The ground-state spin of Fe₁₁ as an 11-site fragment of the triangular lattice

Sites 1, 2, 3, 8, 9 are Fe³⁺ (s = 5/2); sites 4, 5, 6, 7, 10, 11 are Fe²⁺ (s = 2). H = Σ J Sᵢ·Sⱼ over 15 bonds (model values, cm⁻¹):
J = 10 on 1–2, 1–3, 2–3
J = 6 on 3–5, 3–6, 4–8, 5–8, 6–9, 7–9, 8–10, 9–11
J = 2 on 4–5, 5–6, 6–7, 10–11
Without diagonalizing, which total spin from 1/2 to 49/2 has the least energy E(S)? M is the total Sᶻ.

Bounds are rounded outwards (lower ones down, upper ones up). Differences and the percentage come from the printed bounds.

Lieb–Mattis fails on the loop 1–2–3–1, with its 3 antiferromagnetic bonds. A best collinear state turns 3, 8, 9 down and frustrates 1–2, 4–5, 5–6, 6–7, 10–11, for an energy −459.5 + 2×94.5 = −270.5 and |M| = 19/2. Others tie with it at |M| = 9/2.

S(A) sums the spins on the sites A, and a ⊗ b → c gives the sizes of two spins and of their sum. In a coupled state Sᵢ acts as gᵢS(A) (projection theorem), with g = 1 at first. Joining A to B adds the energy K times the product S(A)·S(B), where K = Σ J gᵢgⱼ over the bonds between them:
  Align S(4,5,10) to 6: g = 1/3, inner bonds 2×4 = 8.
  Align S(6,7,11) to 6: g = 1/3, inner bonds 2×4 = 8.
  S₁ with S₂, 5/2 ⊗ 5/2 → 2: product (6 − 8.75 − 8.75)/2 = −5.75, K = 10, energy −57.5; g scales by 1/2 and 1/2.
  S(4,5,10) with S₈, 6 ⊗ 5/2 → 7/2: product (15.75 − 42 − 8.75)/2 = −17.5, K = 3×6×(1/3) = 6, energy −105; g scales by (42 − 17.5)/15.75 = 14/9 and −5/9.
  S(6,7,11) with S₉, 6 ⊗ 5/2 → 7/2: product (15.75 − 42 − 8.75)/2 = −17.5, K = 3×6×(1/3) = 6, energy −105; g scales by (42 − 17.5)/15.75 = 14/9 and −5/9.
  S(4,5,8,10) with S(6,7,9,11), 7/2 ⊗ 7/2 → 6: product (42 − 15.75 − 15.75)/2 = 5.25, K = 2×2×(14/27)×(14/27) = 784/729, energy 1372/243; g scales by 1/2 and 1/2.
  S(1,2) with S(4…11), 2 ⊗ 6 → 8: product (72 − 6 − 42)/2 = 12, K = 0, energy 0; g scales by (6 + 12)/72 = 1/4 and 3/4.
  S(1,2,4…11) with S₃, 8 ⊗ 5/2 → 11/2: product (35.75 − 72 − 8.75)/2 = −22.5, K = 2×10×(1/8) + 2×6×(7/36) = 29/6, energy −108.75.
So min E ≤ 2×8 − 57.5 − 2×105 + 1372/243 − 108.75 < −354.60, with S = 11/2. A matrix-product state certifies E(7/2) ≤ −368.56. Any sector with a lower bound above that is out.

Split H − 25M into solvable pieces, whose minima add up to a lower bound. M′ is a piece's own M:
  2 S₁₀·S₁₁ − 6M′ is least at 2 ⊗ 2 → 2: 2×(−3) − 6×2 = −18
  4 S₃·S(5,6) is least at 5/2 ⊗ 4 → 3/2: 4×(−12.5) = −50
  2 S₈·S(4,10) − 5M′ is least at 5/2 ⊗ 4 → 3/2: 2×(−12.5) − 5×(3/2) = −32.5; likewise S₉·S(7,11)
  2 S₈·S(5,10) − 5M′ is least at 5/2 ⊗ 4 → 3/2: 2×(−12.5) − 5×(3/2) = −32.5; likewise S₉·S(6,11)
  2 S₈·S(4,5,10) − 9M′ is least at 5/2 ⊗ 6 → 7/2: 2×(−17.5) − 9×(7/2) = −66.5; likewise S₉·S(6,7,11)
  5 S(1,2,3)² − 25M′ is least at spin 3/2: 5×3.75 − 25×(3/2) = −18.75
  S(3,5,6)² − 3M′ is least at spin 1/2: 0.75 − 3×(1/2) = −0.75
  S(4,5,8)² − 6M′ is least at spin 5/2: 8.75 − 6×(5/2) = −6.25; likewise S(6,7,9)²
Bonds in several pieces get their full J: 4 + 2 = 6 on 3–5; 3×2 = 6 on 4–8, 5–8, 8–10 (and bonds equivalent by symmetry). The pieces' fields total 25 on 1, 2; 25 + 3 = 28 on 3; 9 + 6 + 5 = 20 on 4, 7; 9 + 6 + 5 + 3 = 23 on 5, 6; 9 + 6 + 2×5 = 25 on 8, 9, 10, 11. The field missing or in excess on single spins costs at most 3×(5/2) + 2×5×2 + 2×2×2 = 35.5. Subtract the squares' s(s+1) terms, 193.5. The sum is −18 − 50 − 2×32.5 − 2×32.5 − 2×66.5 − 18.75 − 0.75 − 2×6.25 − 35.5 − 193.5 = −592, so at M = S, E(S) ≥ −592 + 25S. That reaches −368.56 at S ≈ 8.94, and excludes S ≥ 19/2.

A moment bound minimizes ⟨H⟩ requiring only ⟨O†O⟩ ≥ 0 for spin polynomials O of a given degree (at degree 3, scalars and vectors on connected sites), and that S² acts as S(S+1) in the moments used. Optimality adds two facts about a sector's lowest state: ⟨[H, Sᵢ·Sⱼ×Sₖ]⟩ = 0, and ⟨[O, [H, O]]⟩ ≥ 0 for O = Σ c Sᵢ·Sⱼ. Certified bounds on E(S) (costs are for S = 7/2), with a dash where one wasn't run:
S | multiplets | degree 1 (26 moments, <0.1 s) ≥ | degree 2 (612, 0.6 s) ≥ | + optimality (612, 1 s) ≥ | + degree 3 (1971, 5 s) ≥ | trial ≤
1/2 | 320,805 | −429.36 | −367.04 | – | – | –
3/2 | 609,740 | −433.31 | −369.18 | −368.69 | −366.88 | –
5/2 | 839,960 | −436.10 | −370.44 | −369.95 | −368.34 | −367.88
7/2 | 993,620 | −437.96 | −370.91 | −370.44 | −369.00 | −368.56
9/2 | 1,064,001 | −438.91 | −370.51 | −370.07 | −368.82 | −368.27
11/2 | 1,055,460 | −438.92 | −369.04 | −368.68 | −367.61 | −354.60
13/2 | 981,420 | −437.86 | −366.14 | – | – | –
15/2 | 861,030 | −435.49 | −360.67 | – | – | –
17/2 | 715,335 | −431.43 | −346.56 | – | – | –
The spins not listed are already excluded.

Degree 1 removes none; degree 2 removes S = 1/2, 13/2, 15/2 and 17/2; optimality removes none; degree 3 removes S = 3/2, 5/2 and 11/2. E(7/2) is enclosed to 0.44 cm⁻¹ (0.12% of 368.56). The bounds don't decide between S = 7/2 and 9/2. The trial energy for S = 9/2 is 0.29 cm⁻¹ above that for 7/2, and E(9/2) is enclosed to 0.55.

Uncertified mean ⟨Sᶻᵢ⟩ at M = S = 7/2 in the last relaxation (trial state in brackets): 0.84 (0.78) on {1,2}, −1.76 (−1.75) on {3}, 0.82 (0.86) on {4,7}, 1.42 (1.42) on {5,6}, −1.11 (−1.13) on {8,9}, 0.66 (0.69) on {10,11}. Over all sites they add up to M, apart from rounding.